Certifying the spin gap of [5]radialene in the Pariser–Parr–Pople model

The molecule is C₁₀H₁₀, with the SMILES C=C1C(=C)C(=C)C(=C)C1=C. Its 10 carbons, numbered in that order, have one π orbital each, and the 10 bonds are 1–2–3–4, 5–6, 7–8, 9–10, 2–9, 3–5, 5–7 and 7–9. The Hamiltonian is H = −Σ tᵢⱼhᵢⱼ + U Σ nᵢ↑nᵢ↓ + Σ Vᵢⱼ(nᵢ − 1)(nⱼ − 1), where hᵢⱼ = Σσ (c†ᵢσ cⱼσ + h.c.) hops along a bond. The hopping tᵢⱼ is 2.2 eV on 2–3, 2–9, 3–5, 5–7 and 7–9, and 2.6 eV on the other bonds, with U = 11.13 eV. The geometry is idealized as flat, with bonds of 1.4 Å, regular rings and radial bonds from the rings. The last sum has each pair of atoms once. At r Å apart, Vᵢⱼ is the Mataga–Nishimoto form U/(1 + Ur/14.4) rounded to 0.01 eV, which at the shortest distances gives 5.35 eV at 1.40 Å, 4.05 eV at 2.265 Å and 3.80 eV at 2.495 Å.

For 10 π electrons in this finite lattice model, E(S) is the lowest energy with total spin S. Which spin lies lowest, and by how much?

Bounds are rounded outwards (lower ones down, upper ones up). Gaps and percentages come from the rounded numbers.

The Hückel levels are −5.606, −3.367 (twice), −1.371 (twice), 1.206, 2.008 (twice) and 4.931 (twice) eV, so 10 free electrons close a shell below a gap of 2.577 eV. The odd ring on atoms 2, 3, 5, 7 and 9 puts the graph outside Lieb's theorem. The table has the first four of the six possible spins.

S | multiplets | free electrons | E(S) ≤ (Lanczos vector)
0 | 19,404 | −30.16 | −18.482
1 | 29,700 | −27.59 | −16.587
2 | 12,375 | −24.21 | −14.392
3 | 1,925 | −18.83 | −11.210

The trial states suggest Δ = E(1) − E(0) ≈ 1.895 eV, but a positive lower bound on Δ needs a lower bound on E(1) above −18.482 eV. We minimize ⟨H⟩ over moments for which ⟨A†B⟩ is a positive semidefinite matrix, and verify the dual solution in interval arithmetic. The sector enters as ⟨A†Z⟩ = 0 for Z = Σnᵢ − 10 and the total Sᶻ − S and S⁺, which annihilate a multiplet's top state. Moments are averaged over the 10 permutations of the atoms that preserve H. Rung 0 draws A and B from 1, cᵢσ, nᵢ, nᵢ↑nᵢ↓, cᵢ↑cᵢ↓ and the spins Sᵢ, and each later rung adds a family, all together with adjoints, spin-rotated images and i ↔ j.

rung | added | moments | seconds | E(0) ≥ | E(1) ≥ | Δ ≥ | Δ ≤
0 | – | 49 and 85 | 0.2 | −30.165 | −27.588 | −9.106 | 13.578
1 | nᵢ↓cᵢ↑ on the 10 atoms | 66 and 119 | 0.3 | −20.942 | −19.863 | −1.381 | 4.355
2 | c†c and cc on all 45 pairs (the D, Q and G conditions) | 370 and 907 | 27 | −18.792 | −17.218 | 1.264 | 2.205
3 | Sᶻᵢcⱼ↑ + S⁻ᵢcⱼ↓ on the 10 bonds | 406 and 979 | 25 | −18.742 | −17.157 | 1.325 | 2.155
4 | nᵢcⱼ↑ on the 10 bonds | 469 and 1108 | 30 | −18.695 | −17.104 | 1.378 | 2.108
5 | c†ⱼ↓cᵢ↑cᵢ↓ on the 10 bonds | 556 and 1282 | 36 | −18.667 | −17.083 | 1.399 | 2.080
6 | Sᶻᵢcₖ↑ + S⁻ᵢcₖ↓ on the 15 pairs i, k two bonds apart | 729 and 1656 | 46 | −18.636 | −17.029 | 1.453 | 2.049

Rung 2 is the first to prove Δ > 0, and the last bracket is 31% as wide as the expected gap. For the other spins, rung 2 without the condition on S⁺ gives E(S) ≥ −14.950 eV for all S ≥ 2. So the ground state is a singlet, and these bounds put every other spin at least 1.453 eV higher. The differences of each rung's two lower bounds, 1.079, 1.574, 1.585, 1.591, 1.584 and 1.607 eV from rung 1 on, are only estimates. At rung 6, a rotation-invariant mixture with only ⟨S²⟩ ≥ 2 has 729 moments and gives E(1) ≥ −18.200 eV, a loss of 1.171 eV. Keeping Sᶻ = 1 but dropping the condition on S⁺ gives −17.038 eV, a loss of 0.009 eV.

Some uncertified moments at rung 6, beside the symmetry-averaged trial states', are:

moment | S = 0, optimum | S = 0, trial | S = 1, optimum | S = 1, trial
⟨Sᶻ₁⟩ | 0.000 | 0.000 | 0.173 | 0.173
⟨Sᶻ₂⟩ | 0.000 | 0.000 | 0.027 | 0.027
⟨h₁₂⟩ | 1.556 | 1.586 | 1.230 | 1.254
⟨h₂₃⟩ | 0.615 | 0.582 | 0.761 | 0.732
electrons per orbital at −3.367 | 1.901 | 1.899 | 1.853 | 1.847
electrons per orbital at −1.371 | 1.786 | 1.805 | 1.431 | 1.450
electrons per orbital at 1.206 | 0.241 | 0.209 | 0.720 | 0.667
electrons per orbital at 2.008 | 0.153 | 0.151 | 0.308 | 0.320